Glauber dynamics of the Ising antiferromagnet on the square bilayer

Every site of the square bilayer (each site has 4 in-plane bonds and 1 interlayer bond) has a spin + or −. A configuration's weight has a factor 3/4 per bond with equal spins. At rate 1 each site is redrawn given the rest. Bound the generator's least nonzero decay rate Δ, for all large periodic systems whose sides are multiples of 6 cells.

All bounds and ranges are rounded outwards (lower limits down, upper ones up). The percentage width comes from the printed bounds.

Dobrushin's bound. A one-site difference between two coupled copies heals at rate 1. It spreads to a neighbour no faster than its influence, the total variation by which it changes that neighbour's law. So Δ ≥ 1 − Σ influence. Throughout, outside neighbours are treated as independent, even if shared or adjacent, which only adds cases. A site's law, as one neighbour (the partner) changes, with one row for each value of its odds:
other neighbours | odds +:− without the partner | P(+) if the partner is +, − | influence (decimals rounded up)
in-plane bond:
in-plane +++, interlayer + | 81:256 | 243/1267, 27/91 | 0.1050
in-plane +++, interlayer − | 9:16 | 27/91, 3/7 | 12/91
in-plane ++−, interlayer − | 1:1 | 3/7, 4/7 | 1/7
in-plane +−−, interlayer − | 16:9 | 4/7, 64/91 | 12/91
in-plane −−−, interlayer − | 256:81 | 64/91, 1024/1267 | 0.1050
interlayer bond:
in-plane ++++ | 81:256 | 243/1267, 27/91 | 0.1050
in-plane +++− | 9:16 | 27/91, 3/7 | 12/91
in-plane ++−− | 1:1 | 3/7, 4/7 | 1/7
in-plane +−−− | 16:9 | 4/7, 64/91 | 12/91
in-plane −−−− | 256:81 | 64/91, 1024/1267 | 0.1050
Here 1 − (4·1/7 + 1·1/7) gives Δ ≥ 2/7.

Pairs. Minus the generator is a sum H of projectors hₓ = 1 − (conditional average over site x), which commute unless adjacent, so H² ≥ H + Σ{h,h′} over bonds. Also {h,h′} ≥ −c(h + h′), with c the two sites' maximal correlation given the rest. The largest distinct values:
bond | their odds without each other | joint weights | c²
in-plane | 1:1, 1:1 | [[3,4], [4,3]] | 7²/(7·7·7·7) = 1/49
interlayer | 1:1, 1:1 | [[3,4], [4,3]] | 7²/(7·7·7·7) = 1/49
So the largest c on each bond equals the largest influence, and this gains nothing on Dobrushin.

Clusters. A semidefinite program shares the products in H² among the bonds and the connected sets of k sites, so that each set's Σb{h,h′} + Σah is ≥ 0 for every boundary. Then Δ ≥ 1 − Σa, summed over the sets that contain a site.
k | shapes | boundary cases | Δ ≥ (each a constant) | Δ ≥ (each a depends on the neighbours) | unknowns in the latter | seconds
2 | 2 | 30 | 0.285 | 0.321 | 20 | 0.03
3 | 2 | 190 | 0.299 | 0.329 | 83 | 0.3
4 | 7 | 1311 | 0.310 | 0.332 | 237 | 16
Without the positive products of non-neighbours, k = 4 gives 0.331.

Upper bound. Δ ≤ ⟨H²⟩/⟨H⟩ for any test function. Take Σεₓuₓ, with u = 1, −1 on +, − and ε alternating in sign. With dₓ = hₓuₓ, the ratio is 1 + 2Σ_bonds Re(ε*ε′)⟨dd′⟩/Σ_sites |ε|²⟨d²⟩. Each average lies between its extremes over all boundary conditions of a surrounding patch:
patch | ⟨d²⟩ | ⟨dd′⟩ in-plane | ⟨dd′⟩ interlayer | Δ ≤
10 sites (0.01 s) | 0.845 to 0.918 | 0.105 to 0.124 | 0.106 to 0.124 | 0.428
14 sites (0.03 s) | 0.869 to 0.906 | 0.109 to 0.122 | 0.11 to 0.122 | 0.398
20 sites (0.7 s) | 0.883 to 0.903 | 0.114 to 0.12 | 0.114 to 0.12 | 0.369
Per cell, the last is 1 + (−8·0.114 − 2·0.114)/(2·0.903). So 0.332 ≤ Δ ≤ 0.369, a width of 10% of the upper bound.